Two qubits with antisymmetric exchange, and one mode with anisotropic coupling

With Pauli matrices X, Y, Z and an untruncated oscillator a, in units of a's quantum,
H = 0.25(X₁Z₂ − Z₁X₂) + a†a + [(0.6X₂ − 0.3iY₂)a† + h.c.].
Bound the ground energy E from below, by sums of squares and by constraints on the ground state's moments.

Bounds are rounded outwards (lower ones down, upper ones up). Gaps and percentages come from the printed numbers, unless stated otherwise.

H is real and commutes with X₁Z₂(−1)^(a†a). A Ritz state with up to 8 quanta gives E ≤ −0.82298458, which is S ≈ 0.323 below the uncoupled level at −0.500. Dropping the square A†A with A = 0.6X₂ − 0.3iY₂ + a leaves −0.45 − 0.36Z₂ + 0.25(X₁Z₂ − Z₁X₂), so E ≥ −1.1383, a gap of 0.98 S.

Any other squares A†A may be dropped too, if what remains acts on the qubits alone. Letting A combine a, a† and qubit operators of the same symmetry gives −0.8730, closing 84% of that gap. Further terms in A, the best pair first, with the runners-up in brackets:
X₁Z₂a and X₁Z₂a†: −0.8275, 99% closed (in their place, the pair with Z₂a would reach about −0.8326 and that with Y₁Y₂a −0.8351).
X₁a and X₁a†: −0.8258, 99% closed (in their place, the pair with Z₂a would reach about −0.8258 and that with Y₁Y₂a −0.8273).
iY₁X₂a and iY₁X₂a†: −0.82337, 99.9% closed (in their place, the pair with Y₁Y₂a would reach about −0.82376 and that with Z₂a −0.82499).

Pruned and rounded, such a certificate is H = R + Σ Qᵢⱼvᵢ†vⱼ, with Q positive semidefinite and given by its lower triangle:
v = (X₂, iY₂, X₁X₂, iX₁Y₂, Z₁Z₂, a, a†, X₁Z₂a, X₁Z₂a†),
Q = [0.244; 0.057, 0.165; 0.047, −0.015, 0.021; −0.138, −0.05, −0.054, 0.223; −0.091, −0.121, −0.004, 0.079, 0.103; 0.196, −0.152, 0.055, −0.003, 0.066, 0.473; 0.066, 0.077, 0.004, −0.054, −0.066, −0.033, 0.045; −0.098, −0.002, −0.075, 0.293, 0.049, 0.033, −0.032, 0.456; −0.047, −0.057, −0.004, 0.045, 0.049, 0.032, −0.033, 0.033, 0.026].
Expanding reproduces H's terms with oscillators, here up to adjoints:
X₂a: 0.196 + 0.066 + 0.293 + 0.045 = 0.6
iY₂a: 0.152 + 0.077 + 0.075 − 0.004 = 0.3
a†a: 0.473 + 0.045 + 0.456 + 0.026 = 1
iY₁a: 0.049 − 0.049 = 0
X₁X₂a: −0.002 − 0.057 + 0.055 + 0.004 = 0
iX₁Y₂a: 0.098 − 0.047 + 0.003 − 0.054 = 0
Z₁Z₂a: 0.066 − 0.066 = 0
a²: −0.033 + 0.033 = 0
X₁Z₂a²: 0.032 − 0.032 = 0
X₁Z₂a†a: 2·0.033 − 2·0.033 = 0
What remains is R = −0.827 + 0.006(X₁ + Z₂) + 0.01X₁Z₂ − 0.008(Y₁Y₂ + Z₁X₂), whose lowest eigenvalue gives E ≥ −0.837. This short version closes 96% of the first gap.

Allowing every A that is linear in the oscillator is the same as minimizing ⟨H⟩ over moments of degree 2 with all ⟨A†A⟩ ≥ 0, and gives −0.823053. An eigenstate also has ⟨[H, O]⟩ = 0, which that optimum violates. Of the most violated cases, these four gain most, with shares from unrounded bounds:
[H, X₁X₂a] = −0.6X₁ − 0.3X₁Z₂ − 0.5i(Y₁a − Y₂a) − X₁X₂a + 0.6(X₁Z₂a² − X₁Z₂a†a) has the mean −0.017. Imposed alone, it closes 64% of what is left.
[H, iY₁a] = −0.6iY₁X₂ − 0.3Y₁Y₂ − iY₁a − 0.5(X₁X₂a + Z₁Z₂a) has the mean −0.015. Imposed alone, it closes 56% of what is left.
[H, Z₁Z₂a] = 0.3Z₁X₂ − 0.6iZ₁Y₂ − 0.5i(Y₁a − Y₂a) − Z₁Z₂a − 0.6(Z₁X₂a² − Z₁X₂a†a) − 1.2i(Z₁Y₂a² + Z₁Y₂a†a) has the mean 0.015. Imposed alone, it closes 50% of what is left.
[H, X₂a] = −0.6 − 0.3Z₂ − X₂a + 0.5iX₁Y₂a + 0.6(Z₂a² − Z₂a†a) has the mean 0.011. Imposed alone, it closes 49% of what is left.
A ground state has ⟨O†[H, O]⟩ ≥ 0 as well, since O cannot lower its energy. One case limits the fourth moment:
O = a²: ⟨1.2X₂a†²a − 0.6iY₂a†²a + 2a†²a²⟩ ≤ 0.

In the table O runs over the products whose commutator fits the degree, and ⟨Oᵢ†[H, Oⱼ]⟩ is a positive matrix.
constraints | moments | lower bound | gap/S | time
degree 2: squares | 27 | −0.823053 | 2.1e-4 | 10 ms
and [H, O] | 27 | −0.82298462 | 1.2e-7 | 20 ms
and O†[H, O] | 27 | −0.82298462 | 1.2e-7 | 40 ms
degree 4: squares alone | 65 | −0.823053 | 2.1e-4 | 40 ms
and O†[H, O] for O = a² | 65 | −0.82298527 | 2.1e-6 | 40 ms
and [H, O] | 65 | −0.82298459 | 3.1e-8 | 40 ms
and O†[H, O] | 65 | −0.82298459* | 3.1e-8 | 90 ms
*Proved, but the solver was too inaccurate to tell whether these constraints give more.
Squares of degree 4 alone gain nothing, as their quartic terms cannot cancel. The solver's residuals are bounded with the ground state's ‖aᵏψ‖ ≤ 0.9ᵏ, which follows from taking those powers for O. Maximizing ⟨H⟩ under the last row's constraints gives E ≤ −0.8229845 with no trial state.

With ⟨H⟩ held below the Ritz bound, the sixth row encloses these moments of the equal mixture of ground states:
moment | first row's optimum (uncertified) | proved
⟨X₁Z₂⟩ | −0.651 | [−0.6492, −0.6491]
⟨Z₁X₂⟩ | 0.823 | [0.8264, 0.8265]
⟨X₂a⟩ | −0.459 | [−0.4571, −0.4570]
⟨iY₂a⟩ | −0.200 | [−0.2028, −0.2027]
⟨a²⟩ | 0.216 | [0.2134, 0.2135]
⟨a†a⟩ | 0.217 | [0.2160, 0.2161]